Lower bounds from spin-reflection positivity for a seven-site cluster with 15 bonds in the attractive Hubbard model

The seven sites have one orbital each, and the 15 bonds are 1–2–3–4–5–6, 1–3, 1–4, 1–5, 1–6, 1–7, 2–7, 3–5, 3–7, 4–7 and 5–7. The Hamiltonian is H = −t Σ hᵢⱼ + U Σ nᵢ↑nᵢ↓, where hᵢⱼ = Σσ (c†ᵢσ cⱼσ + h.c.) hops along a bond. Here t = −1 and U = −4, so energies are in units of |t|.

E(N) is the lowest energy of this finite lattice model with N electrons. We certify E(6) and its even neighbours.

Bounds are rounded outwards (lower ones down, upper ones up), unless marked ≈. Differences and percentages come from the printed numbers, and errors marked < are rounded up.

Every multiplet of 6 electrons has a state with three of each spin. Its amplitudes form a 35×35 matrix W, indexed by the up and down occupations a and b. H acts as L(W) = TW + WT + D∘W, where T is the one-body operator for three spinless fermions, ∘ multiplies entries and D(a, b) = −4a·b. So D is minus a Gram matrix.

Replacing a Hermitian W by |W| can't raise that term and changes no other, so some lowest state has W₀ ⪰ 0 (Lieb). If W ≻ 0 and L(W) ⪰ eW, then E(6) tr(W₀W) = tr(W₀L(W)) ≥ e tr(W₀W). This matrix form of Barta's bound needs only 35×35 factorizations for 1,225 amplitudes. The one-electron levels are −1.807, −1.741, −1 (twice), 0.178, 0.780 and 4.590. W = 1 has L(W) = 2T − 12, so the lowest three give e ≈ 2×(−4.548) − 12 = −21.096. The best determinant found gives −16.57576 and a converged Lanczos vector −17.21598. Errors below are measured from the latter, as shares of the correlation energy between the two, 0.64022.

The matrix exp(−βT) is a number-projected BCS state, and multiplying its entries by exp(−gD), a Gutzwiller factor, keeps it positive. With tr W² = 1 and δ = 10⁻⁷ added to the diagonal, the largest e and the Rayleigh quotient bracket E(6) (a dash is below −100):

β | g = 0 | g = 0.05 | g = 0.1 | g = 0.2 | g = 0.3
0.3 | [−18.08, −16.57] | [−18.4, −16.34] | [−18.7, −15.9] | [−19.3, −15.0] | [−19.8, −14.2]
0.5 | [−56, −16.76] | [−18.4, −16.84] | [−17.97, −16.68] | [−18.7, −15.9] | [−19.3, −14.9]
0.7 | [–, −16.68] | [−23.8, −16.96] | [−17.72, −16.95] | [−18.3, −16.32] | [−19.0, −15.3]
1.5 | [–, −16.0] | [−38, −16.64] | [−23.1, −16.94] | [−18.6, −16.75] | [−18.6, −15.9]
3 | [–, −15.5] | [−52, −16.1] | [−29, −16.60] | [−26.0, −16.68] | [−25.9, −16.0]
10 | [–, −15.3] | [–, −15.9] | [–, −16.44] | [–, −16.58] | [–, −15.9]

The best lower bound here, at β = 0.7 and g = 0.1, errs by 79%, and the best upper bound, at β = 0.7 and g = 0.05, by 40%. The latter state's own lower bound is worse than that of W = 1. Lanczos vectors grown from W = 1 needn't be positive, so δ is tuned for their lower bounds.

steps | least eigenvalue of W | δ | E(6) ≥ | error | E(6) ≤ | error
4 | −0.01 | 0.1 | −18.07 | 133% | −16.858 | 56%
8 | 0.005 | 0.03 | −17.78 | 88% | −17.193 | 3.6%
12 | 0.004 | 0.01 | −17.48 | 41% | −17.2136 | 0.37%
16 | 0.004 | 0.001 | −17.291 | 12% | −17.21576 | 0.034%
24 | 0.004 | 3×10⁻⁴ | −17.230 | 2.2% | −17.21598 | <0.002%

After 71 Lanczos steps, W's eigenvalues begin 0.618, 0.545, 0.362, 0.256 and 0.162. With δ = 10⁻⁷ it proves −17.21600 ≤ E(6) ≤ −17.21598, in 0.03 s. Other sectors go the same way.

N | size of W | free electrons | E(N) ≥ | E(N) ≤ | E(N) − E(N − 2)
2 | 7 | −3.614 | −5.9084 | −5.9083 | –
4 | 21 | −7.096 | −11.6770 | −11.6769 | [−5.7687, −5.7685]
6 | 35 | −9.096 | −17.2160 | −17.2159 | [−5.5391, −5.5389]
8 | 35 | −11.096 | −22.5823 | −22.5821 | [−5.3664, −5.3661]
10 | 21 | −10.740 | −26.6031 | −26.6030 | [−4.0210, −4.0207]

So at N = 6 the next pair costs 0.1725 to 0.1730 more than the last, against 0.000 for free electrons.